Raising a lower bound one Pauli string at a time: two C–H σ bonds and one C–S σ bond of methanesulfenic acid with its C–H6 bond stretched to 2.05 Å

Methanesulfenic acid (CH₄OS, SMILES CSO), with its C–H6 bond stretched from 1.09 to 2.05 Å. Bond lengths in Å: C–S 1.82; C–H5 1.08. We keep 6 electrons in 6 localized RHF/6-31G orbitals, and freeze the other 28. Filled in the mean field: 1 = σ(C–S), 2 = σ(C–H5), 3 = σ(C–H6). Empty: 4 = σ*(C–S), 5 = σ*(C–H6), 6 = σ*(C–H5).

We keep only the states in which each of the orbital pairs (1, 4), (2, 6) and (3, 5) holds one up and one down electron. Each electron is then a qubit, which is 0 in the first orbital of its pair and 1 in the second. Qubits 1, 2 and 3 are the pairs' up electrons, and 4, 5 and 6 their down electrons. Leaving out states can only raise the energy, so a lower bound for these qubits is not one for the whole active space. In Pauli strings, with rounded coefficients in millihartree and without its constant or any very small terms, H is defined as the average of this sum and its image under the exchange of qubits 1 ↔ 4, 2 ↔ 5 and 3 ↔ 6:
40 X1 − 687 Z1 + 18 X2 − 876 Z2 + 26 X3 − 243 Z3 + 62 X1X2 − 2 Z1X2 + 74 X1X3 − 13 X1Z3 − 2 Y1Y3 − 2 Z1X3 + 131 X1X4 − 6 X1Z4 + 13 Z1Z4 + 88 X1X5 − 5 Z1X5 + 95 X1X6 − 19 X1Z6 + 3 Z1Z6 + 61 X2X3 − 14 X2Z3 − 2 Z2X3 + 157 X2X5 + 26 X2Z5 + 14 Z2Z5 + 86 X2X6 − 23 X2Z6 + 3 Z2X6 + 161 X3X6 − 25 X3Z6 + 9 Z3Z6

E₀ is the lowest eigenvalue of this H. Its energy is linear in the moments, the expectation values of Pauli strings. As H is real, we can take the state to be real, so that strings with an odd number of Y's have moment zero. We also average the state over the exchange, so that a string and its image have the same moment. Minimizing ⟨H⟩ over all values of the moments that meet a chosen set of necessary conditions is a semidefinite program, and gives a lower bound (the moment or sum-of-squares hierarchy, or bootstrap).

The conditions that we impose are:
- Box bounds: every moment is within ±1.
- The square O†O has ⟨O†O⟩ ≥ 0 for every real combination O of the operators in a chosen basis, so that their moment matrix ⟨A†B⟩ is positive semidefinite. The basis can hold 1 and any string on one or two qubits, times i if it has an odd number of Y's. Products follow from X² = Y² = Z² = 1, XY = iZ, YZ = iX and ZX = iY. A moment enters the program when it first appears in H or in a condition, so a larger basis can bring new unknowns. So we test a candidate on the known part of its matrix, leaving out the operators whose products with it are new moments.

This H is small enough to diagonalize, so we do that first. To make a trial state, we take the main kets of the exact lowest state, and optimize and round their amplitudes. This trial state, which we don't normalize, gives an upper bound. Its kets give the qubits in order, with Z = 1 on 0 and Z = −1 on 1.
ψ = 500|000000⟩ − 148|001001⟩ − 45|100100⟩ − 43|010010⟩ − 16|001100⟩ − 16|100001⟩ + 15|101101⟩ − 14|001010⟩ − 14|010001⟩ + 13|011011⟩ − 11|010100⟩ − 11|100010⟩ + 9|001000⟩ + 9|000001⟩ − 5|110000⟩ − 5|101000⟩ − 5|000110⟩ − 5|000101⟩ + 4|110110⟩ + 4|011101⟩ + 4|101011⟩ + 3|101001⟩ + 3|011001⟩ + 3|001101⟩ + 3|001011⟩ + 2|101110⟩ + 2|011110⟩ + 2|111001⟩ + 2|110101⟩ + 2|110011⟩ + 2|001111⟩ − |111111⟩
Its energy is U ≈ −1848.996, and its correlation energy, counted from its first ket, is 82. By the gap we mean U minus the lower bound, and by a gain or loss a rise or fall of the lower bound. We also use E₀ to judge our progress and decide when to stop.

We start with these operators in the basis:
Basis: 1, X1, iY1, Z1, X2, iY2, Z2, X3, iY3, Z3, X4, iY4, Z4, X5, iY5, Z5, X6, iY6, Z6
The bound is then −1857.50.

At each step we look for single operators or small groups that would rule out the current minimizer, and shortlist them, mainly by cheap estimates that use ψ. We try each candidate by solving again, and keep the one that raises the bound most per operator. Those that we show or work through are picked afterwards: the winner, and a sample that favours large gains and violations. Choices are made before rounding, and ties or very near ties are broken arbitrarily. Gains, losses and computed bounds follow from the rounded gaps, so a very small gain or loss shows as zero. Moments, matrix entries, weights and other diagnostics are each rounded from unrounded values, so they can disagree in the last digits, or show as zero when small. Numbers are computed in floating point unless they are called proved. Proved bounds are rounded outwards, and the windows between them come from the printed numbers, as do percentages. By the minimizer we mean the optimal moments, taken near their analytic centre if they aren't unique.

The dual solution is a certificate: it writes ⟨H⟩ as the bound plus nonnegative terms, such as weighted squares. A term's slack is its value in ψ, so the slacks add up to the gap and show where the bound, or ψ, falls short. In a tight certificate, an operator's square can therefore have a large weight only if the operator nearly annihilates ψ. A certificate's split into squares isn't unique, so squares that we quote in different places can come from different splits. If a square averages to −v at the minimizer, forcing it up to zero should raise the bound by about kv²/2, where k is its stiffness. A new operator often gains more than that, since it allows other squares too. One extra solve gives the stiffness of every square: 1/k = gᵀ(∇²Φ)⁻¹g, where g is the gradient of that average with respect to the independent moments, and Φ = −μ Σ log det is the interior-point solver's barrier, summed over the blocks and scalar inequalities, at the central path's point with μ = gap/200.

Step 1. The gap is 8.50. We try 29 candidates, and show 11.
Terms with most slack, taking at most one from each block: the square of Z3 + Z6 − 0.79 X3 − 1.87 + … with weight 4.5 has 5.1.
(a) The minimizer has ⟨Z1Z3⟩ = 0.91 (0.82 in ψ) and ⟨Y3Y6⟩ = 0.59 (0.54 in ψ; coefficient 0 in ⟨H⟩). For O = Z6 − 0.8 Z4 + 0.5 iY3X6,
⟨O†O⟩ = 1.89 − 1.6⟨Z1Z3⟩ − ⟨Y3Y6⟩ = 1.890 − 1.456 − 0.590 = −0.156, against 0.035 in ψ.
Adding iY3X6 would bring in 4 new moments, and give the enlarged matrix the lowest eigenvalue −0.40, whose eigenvector's square has stiffness 280, which suggests a gain of 22, except that a gain can't exceed the gap. It gains 5.72.
(b) The minimizer has ⟨Z3Z6⟩ = 0.29 (0.99 in ψ), ⟨Z3⟩ = 0.80 and ⟨X3X6⟩ = −0.59. For O = X3 + 0.8 iY3 − 0.8 X3Z6 − 0.7 iY6,
⟨O†O⟩ = 2.77 − 3.2⟨Z3⟩ + 1.28⟨Z3Z6⟩ − 1.12⟨Y3Y6⟩ + 1.12⟨X3X6⟩ = 2.77 − 2.56 + 0.37 − 0.66 − 0.66 = −0.74, against 0.15 in ψ.
Adding X3Z6 would bring in 8 new moments, and give eigenvalue −0.27 and stiffness 360, so we expect 13, except that a gain can't exceed the gap. It gains 5.80.
Gains from other candidates: iY1Z4 → 1.40; Z1X4 → 1.32; Z1Z4 → 0.70; X2Z5 → 0.96; Z3Z4 → 0.38; iX3Y6 → 5.72; iY3Z6 → 5.75; Z3X6 → 5.80; iZ3Y6 → 5.75.
We keep X3Z6.

Step 2. The gap is 2.701. We try 29 candidates, and show 10.
Terms with most slack: the square of Z4 + Z1 + 0.71 Z2 − 3.43 + … with weight 4.6 has 1.0.
The minimizer has ⟨Z2Z5⟩ = 0.921 (0.99 in ψ), ⟨Z2⟩ = 0.980, ⟨X2X5⟩ = −0.18 and ⟨Y2Y5⟩ = 0.19. For O = iY2 + 0.5 X2 − 0.5 iY2Z5 + 0.2 X5,
⟨O†O⟩ = 1.54 − 2⟨Z2⟩ + 0.5⟨Z2Z5⟩ + 0.2⟨X2X5⟩ − 0.2⟨Y2Y5⟩ = 1.540 − 1.960 + 0.461 − 0.036 − 0.038 = −0.033, against 0.0039 in ψ.
Adding iY2Z5 would bring in 4 new moments, and give eigenvalue −0.024 and stiffness 11000, so we expect 3.2, except that a gain can't exceed the gap. It gains 1.081.
Gains from other candidates: iX1Y4 → 0.992; iY1X4 → 0.992; Y1Y4 → 0.797; iZ1Y4 → 0.959; X2Z5 → 1.014; Z2X5 → 1.014; Z2X5 and iZ2Y5 → 1.085; iZ2Y5 → 1.081; iX3Y6 → 0.161.
We keep iY2Z5.

Step 3. The gap is 1.620. We try 29 candidates, and show 6.
Terms with most slack: the square of Z1 + Z4 − 0.42 X5 − 2.07 + … with weight 6.7 has 0.99.
The minimizer has ⟨Z1Z4⟩ = 0.91 (0.99 in ψ), ⟨Z1⟩ = 0.977, ⟨X1X4⟩ = −0.19 and ⟨Y1Y4⟩ = 0.20. For O = Z1 + Z4 + 0.4 iX1Y4 − 1.9,
⟨O†O⟩ = 5.77 + 2⟨Z1Z4⟩ − 0.8⟨Y1Y4⟩ − 7.6⟨Z1⟩ + 0.8⟨X1X4⟩ = 5.770 + 1.820 − 0.160 − 7.425 − 0.152 = −0.147, against 0.019 in ψ.
Adding iX1Y4 would bring in 5 new moments, and give eigenvalue −0.037 and stiffness 780, so we expect 0.53. It gains 0.989.
Gains from other candidates: X1Z4 and iY1Z4 → 0.968; Y1Y4 → 0.795; Z1X4 and iZ1Y4 → 0.971; iZ1Y4 → 0.953; Z1Z4 → 0.445.
We keep iX1Y4. The new certificate has iX1Y4 in the square of iY4 + 0.92 X4 − 0.12 iX1Y4 + 0.69 + …, with weight 62.

Step 4. The gap is 0.631. We try 29 candidates, and show 7.
Terms with most slack: the square of X5 + 0.91 iY5 + 0.58 X4 + 0.5 X1 + … with weight 194 has 0.19.
The off-diagonal moments that lower the minimizer's energy most, relative to ψ, are ⟨X1X6⟩ = −0.059 (−0.053 in ψ; coefficient 95 in ⟨H⟩, counting every term with this moment), ⟨X2X3⟩ = 0.013 (0.021 in ψ; coefficient 61 in ⟨H⟩), ⟨X2X5⟩ = −0.1714 (−0.1696 in ψ; coefficient 157 in ⟨H⟩) and ⟨X2Z5⟩ = −0.014 (−0.004 in ψ; coefficient 26 in ⟨H⟩).
The minimizer has ⟨Z2Z3⟩ = 0.786 (0.820 in ψ), ⟨Z2⟩ = 0.982 and ⟨Z3⟩ = 0.833. For O = Z5 + Z6 − Z5Z6 − 1,
⟨O†O⟩ = 4 + 4⟨Z2Z3⟩ − 4⟨Z3⟩ − 4⟨Z2⟩ = 4.000 + 3.144 − 3.332 − 3.928 = −0.116, against 0.012 in ψ.
Adding Z5Z6 would bring in 7 new moments, and give eigenvalue −0.030 and stiffness 17, so we expect 0.008. It gains 0.021.
Other candidates:
add | lowest eigenvector of the enlarged matrix | eigenvalue −v | eigenvector's square in ψ | k | kv²/2 | gain
Z1X4 | 0.7 X4 + 0.5 iY4 − 0.3 iY1 − 0.3 Z1X4 + … | −0.0012 | 0.00072 | 120000 | 0.086 | 0.058
Z2Z3 | 0.5 Z2 − 0.5 Z2Z3 + 0.5 Z3 − 0.5 + … | −0.030 | 0.0029 | 17 | 0.008 | 0.029
iY3Z6 | 0.6 X3Z6 + 0.5 iY3Z6 − 0.3 X3 − 0.3 Z2 + … | −0.010 | 0.0020 | 3800 | 0.19 | 0.173
Z3X6 | 0.5 X3Z6 − 0.5 Z3X6 − 0.3 X3 + 0.3 X6 + … | −0.0055 | 0.0034 | 4600 | 0.070 | 0.141
Z3X6, iZ3Y6 | 0.5 Z3X6 + 0.4 iZ3Y6 − 0.3 X3Z6 − 0.3 iY6 + … | −0.013 | 0.0024 | 1500 | 0.13 | 0.175
iZ3Y6 | 0.6 iY6 + 0.3 X3Z6 − 0.3 iZ3Y6 + 0.3 X6 + … | −0.0035 | 0.0018 | 24000 | 0.15 | 0.164
We keep iY3Z6. To see why iY3Z6 and X3Z6 go together, note that iY3Z6|000000⟩ = −X3Z6|000000⟩. So this ket of ψ is annihilated by iY3Z6 + X3Z6. Its square averages to 0.33 in ψ, against 1.0 for iY3Z6 alone. The new certificate has iY3Z6 in the square of X3Z6 + 0.84 iY3Z6 + 0.58 iY6 − 0.06 Z3 + …, with weight 96, and its cross terms with iY3Z6 supply −9.1 of the coefficient −25 of ⟨X3Z6⟩ in ⟨H⟩.

Step 5. The gap is 0.458. We try 29 candidates, and show 8.
Terms with most slack: the square of X5 + 0.91 iY5 + 0.64 X4 + 0.53 iY4 + … with weight 207 has 0.16.
add | eigenvector | −v | in ψ | k | kv²/2 | gain
iY1Z3, iY1Z6 | 0.6 iY1 + 0.6 X1 − 0.4 iY1Z6 + 0.3 iY1Z3 + … | −0.0046 | 0.0018 | 4400 | 0.047 | 0.064
iZ1Y4 | 0.8 iY4 + 0.5 X4 − 0.3 iZ1Y4 + 0.2 X1 + … | −0.0017 | 0.00038 | 91000 | 0.13 | 0.117
iY1Z4 | 0.8 iY1 + 0.5 X1 − 0.3 iY1Z4 + 0.2 X4 + … | −0.0017 | 0.00038 | 90000 | 0.13 | 0.117
Z1Z4 | 0.5 Z1 − 0.5 Z1Z4 + 0.5 Z4 − 0.5 + … | −0.0062 | 0.00016 | 8700 | 0.17 | 0.065
iY1Z6 | 0.6 iY1 + 0.5 X1 + 0.2 X3 − 0.09 iY1Z6 + … | −0.0017 | 0.0015 | 16000 | 0.023 | 0.047
Z2Z3 | 0.5 Z2 + 0.5 Z3 − 0.5 Z2Z3 − 0.5 + … | −0.021 | 0.0029 | 19 | 0.004 | 0.004
Z2Z6 | 0.5 Z2 + 0.5 Z6 − 0.5 Z2Z6 − 0.5 + … | −0.015 | 0.0058 | 20 | 0.002 | 0.002
Z3Z5 | 0.5 Z5 − 0.5 Z3Z5 + 0.5 Z3 − 0.5 + … | −0.015 | 0.0058 | 20 | 0.002 | 0.003
We keep iZ1Y4.

Step 6. The gap is 0.341. We try 29 candidates, and show 8.
add | eigenvector | −v | in ψ | k | kv²/2 | gain
X1Z6 | 0.7 X1 + 0.6 iY1 + 0.2 iY3 − 0.1 X1Z6 + … | −0.0033 | 0.0024 | 21000 | 0.11 | 0.060
X1Z6, iY1Z6 | 0.5 iY1 − 0.5 iY1Z6 + 0.5 X1 − 0.5 X1Z6 + … | −0.036 | 0.0033 | 360 | 0.23 | 0.082
Z1X6 | 0.7 X6 + 0.5 iY6 − 0.3 Z1X6 + 0.2 X3Z6 + … | −0.010 | 0.0036 | 3300 | 0.17 | 0.071
Z1Z6 | 0.5 Z1 − 0.5 Z1Z6 + 0.5 Z6 − 0.5 + … | −0.032 | 0.0076 | 380 | 0.19 | 0.059
iY3Z4 | 0.7 iY3 + 0.4 X3 − 0.3 iY3Z4 + 0.3 X6 + … | −0.010 | 0.0036 | 2900 | 0.15 | 0.086
iZ3Y4 | 0.7 iY4 + 0.6 X4 + 0.3 X3 − 0.1 iZ3Y4 + … | −0.0032 | 0.0022 | 25000 | 0.13 | 0.079
Z3Z4 | 0.5 Z4 − 0.5 Z3Z4 + 0.5 Z3 − 0.5 + … | −0.032 | 0.0075 | 380 | 0.19 | 0.058
Z4X6 | 0.7 X6 + 0.6 iY6 − 0.3 Z4X6 + 0.2 X3Z6 + … | −0.0062 | 0.0037 | 3300 | 0.063 | 0.046
We keep iY3Z4.

With 6 operators added, the bound is −1849.251 and the gap is 0.255. We stop here, because little is left to gain in this way.

Putting every allowed operator into the basis would leave a gap of 0.137.

To see which of the first 5 choices still matter, we take each out of the final basis in turn:
operators | gain when added | loss if removed now
X3Z6 | 5.80 | 0.310
iY2Z5 | 1.081 | 1.010
iX1Y4 | 0.989 | 0.001
iY3Z6 | 0.173 | 0.151
iZ1Y4 | 0.117 | 0.115

A cheaper search takes the candidate with the highest score per operator at each step, without trying the others. Let −v be the lowest eigenvalue that the candidate's block would have at the minimizer, and s the average in ψ of that eigenvector's square. From the same start, each score picks up to 6 operators, and stops sooner if it finds no candidate that fits. These are its picks, and the gap after each:
By the violation v: iX3Y6 → 2.784; Z1Z4 → 2.183; iX1Y4 → 1.711; Z2Z5 → 1.161; iX2Y5 → 0.745; Z1Z5 → 0.744.
By the relative violation v/(v + s): Z1Z6 → 8.12; iY1Z4 → 7.01; iY2Z5 → 6.00; Z4Z5 → 5.99; iX3Y6 → 0.594; X2Z5 → 0.583.
By their product v²/(v + s): iX3Y6 → 2.784; X1Z4 and iY1Z4 → 1.616; X2Z5 and iY2Z5 → 0.579; Z4Z5 → 0.579.
By the estimate kv²/2, capped at gap × v/(v + s): iX3Y6 → 2.784; iY1Z4 → 1.632; iY2Z5 → 0.606; X3Z6 → 0.353; iY3Z6 → 0.286; iZ1Y6 → 0.238.
The search above left 0.255 after 6 operators.

The sum-of-squares certificate for the conditions that we chose, rounded to rational numbers and verified in exact arithmetic, proves E₀ ≥ −1849.252. These are some of its main squares:
weight | operator | slack
420 | X5 + 0.95 iY5 + 0.19 X2 + 0.16 iY2 + … | 0.114
260 | X1 + 0.94 iY1 + 0.25 X4 + 0.25 iY4 + … | 0.030
102 | X3Z6 + 0.74 iY6 + 0.73 iY3Z6 + 0.21 X6 + … | 0.052
79 | X4 + 0.94 iY4 − 0.17 iY1 + 0.17 X3 + … | 0.021
26 | X6 + 0.8 iY6 − 0.55 iY3Z6 + 0.08 X2 + … | 0.021
22 | X2 + 0.88 iY2 − 0.15 iY5 + 0.14 iY2Z5 + … | 0.013
Note that X5|000000⟩ = −iY5|000000⟩. So this ket of ψ is annihilated by X5 + iY5. Its square averages to 0.035 in ψ, against 1.0 for X5 alone.
Note that X1|000000⟩ = −iY1|000000⟩. So this ket of ψ is annihilated by X1 + iY1. Its square averages to 0.039 in ψ, against 1.0 for X1 alone.
Note that X3Z6|000000⟩ = −iY3Z6|000000⟩. So this ket of ψ is annihilated by X3Z6 + iY3Z6. Its square averages to 0.33 in ψ, against 1.0 for X3Z6 alone.

With the trial state, we have proved −1849.252 ≤ E₀ ≤ −1848.996, a window of 0.256, or 0.31% of ψ's correlation energy. Our earlier diagonalization gave E₀ ≈ −1849.133, so the lower bound is off by 0.119 and the upper by 0.137.